The order of the levels of the Morse potential

In the continuum in three dimensions, H = −∇² + V(r) (ħ = 1, mass ½), with V(r) = 80(2e^(−2r) − 2e^(−r)). A level's label starts with its number of radial nodes plus one. In what order do the lowest levels come, and how short a proof does each step have?

Bounds are rounded outwards (lower ones down, upper ones up), and each staircase's heights away from the curve that it bounds, sometimes with an extra margin. Gaps between levels come from the printed numbers.

At a fixed energy ε, the reduced radial function obeys w″ = Qw, with Q = ℓ(ℓ + 1)/r² + (V − ε). By Sturm's theorem its zeros count the sector's levels below ε, and raising Q can only remove zeros. So a staircase above Q can prove that one level is below ε, and a staircase below Q that the next is above. The table lists consecutive levels from a validated integration, with the running number of states, not counting spin. It then gives the gap to the next level, between the middles of their intervals and relative to the lower one's binding energy, a separating ε, and the fewest steps found for the two staircases, with at most 60 each and round radii.

level | E between | states | gap | ε | steps
1s | −33.78 and −33.77 | 1 | 11% | −32 | 9 + 5
1p | −30.08 and −30.07 | 4 | 16% | −28 | 10 + 3
1d | −25.26 and −25.25 | 9 | 9.5% | −24.1 | 15 + 15
2s | −22.86 and −22.85 | 10 | 12% | −21 | 13 + 12
1f | −20.126 and −20.125 | 17 | 3.7% | – | none found
2p | −19.382 and −19.381 | 20 | 21% | −17 | 13 + 13
2d | −15.383 and −15.382 | 25 | 2.0% | – | none found
1g | −15.078 and −15.077 | 34 | 7.2% | −14.5 | 23 + 55
3s | −14.00 and −13.99 | 35 | – | – | –

Two of these pairs of staircases are written out below. On a step of height ±k², let a be k times its length. Then y = w′/w becomes k(y + k tanh a)/(k + y tanh a) for +k², and k(y − k tan a)/(k + y tan a) for −k². w starts at zero, and the last step adds a zero if it's entered with y < −k. A wall is an infinitely high step, which starts w at zero or ends the count. Each row gives the radius where a step ends, its height (proved in interval arithmetic), a, the new y and the zeros so far. The proof itself uses unrounded a and y.

For 1d < −24.1, Q = 6/r² + 24.1 − 160e^(−r) + 160e^(−2r), and a staircase above Q must give at least one zero:
r | height | a | y | zeros
0.285 | wall | – | ∞ | 0
0.44 | 68.14 | 1.279 | 9.639 | 0
0.55 | 18.42 | 0.4721 | 5.798 | 0
0.64 | 4.89 | 0.1990 | 4.114 | 0
0.73 | −1.13 | 0.09567 | 2.925 | 0
0.83 | −4.58 | 0.2140 | 1.897 | 0
1.1 | −6.47 | 0.6868 | −0.1172 | 0
1.2 | −5.4 | 0.2324 | −0.6752 | 0
1.3 | −4.07 | 0.2017 | −1.168 | 0
1.4 | −2.56 | 0.1600 | −1.616 | 0
1.5 | −0.96 | 0.09798 | −2.044 | 0
1.65 | 1.48 | 0.1825 | −2.618 | 0
1.85 | 4.66 | 0.4317 | −3.435 | 0
2.25 | 10.2 | 1.277 | −8.843 | 0
∞ | 24.16 | – | k ≈ 4.915 | 1

For 2s > −24.1, Q = 24.1 − 160e^(−r) + 160e^(−2r), and a staircase below Q must give at most one zero:
r | height | a | y | zeros
0.205 | −0.1 | 0.06483 | 4.871 | 0
0.285 | −5.8 | 0.1927 | 3.156 | 0
0.35 | −9.2 | 0.1972 | 2.111 | 0
0.43 | −12.3 | 0.2806 | 0.9380 | 0
0.51 | −14.3 | 0.3025 | −0.2249 | 0
1.05 | −16 | 2.160 | 5.313 | 1
1.2 | −12.3 | 0.5261 | 1.743 | 1
1.3 | −9.6 | 0.3098 | 0.6365 | 1
1.4 | −7.7 | 0.2775 | −0.1444 | 1
1.5 | −5.7 | 0.2387 | −0.7364 | 1
1.6 | −3.7 | 0.1924 | −1.201 | 1
1.7 | −1.7 | 0.1304 | −1.560 | 1
1.85 | 0.2 | 0.06708 | −1.996 | 1
2.05 | 2.8 | 0.3347 | −2.368 | 1
∞ | 6.1 | – | k ≈ 2.470 | 1

For 2s < −21, Q = 21 − 160e^(−r) + 160e^(−2r), and a staircase above Q must give at least two zeros:
r | height | a | y | zeros
0.18 | 21.1 | 0.8268 | 6.767 | 0
0.3 | −1 | 0.1200 | 3.660 | 0
0.41 | −9.7 | 0.3426 | 1.796 | 0
0.54 | −14.7 | 0.4984 | −0.2314 | 0
0.87 | −17.9 | 1.396 | −35.09 | 0
1.25 | −11.7 | 1.300 | 1.319 | 1
1.4 | −8.7 | 0.4424 | −0.06428 | 1
1.5 | −6.7 | 0.2588 | −0.7546 | 1
1.6 | −4.7 | 0.2168 | −1.334 | 1
1.75 | −1.9 | 0.2068 | −2.037 | 1
1.95 | 1.5 | 0.2449 | −2.903 | 1
2.3 | 6.6 | 0.8992 | −5.565 | 1
∞ | 21.1 | – | k ≈ 4.593 | 2

For 1f > −21, Q = 12/r² + 21 − 160e^(−r) + 160e^(−2r), and a staircase below Q must give no zeros:
r | height | a | y | zeros
0.51 | 28.75 | 2.735 | 5.407 | 0
0.63 | 11.4 | 0.4052 | 4.150 | 0
0.73 | 3.57 | 0.1889 | 3.193 | 0
0.82 | −0.59 | 0.06913 | 2.438 | 0
0.92 | −3.18 | 0.1783 | 1.698 | 0
1.3 | −4.62 | 0.8168 | −0.3206 | 0
1.4 | −3.63 | 0.1905 | −0.7112 | 0
1.5 | −2.61 | 0.1616 | −1.050 | 0
1.65 | −1.41 | 0.1781 | −1.503 | 0
1.8 | 0.58 | 0.1142 | −1.826 | 0
2.05 | 2.62 | 0.4047 | −2.125 | 0
∞ | 5.9 | – | k ≈ 2.429 | 0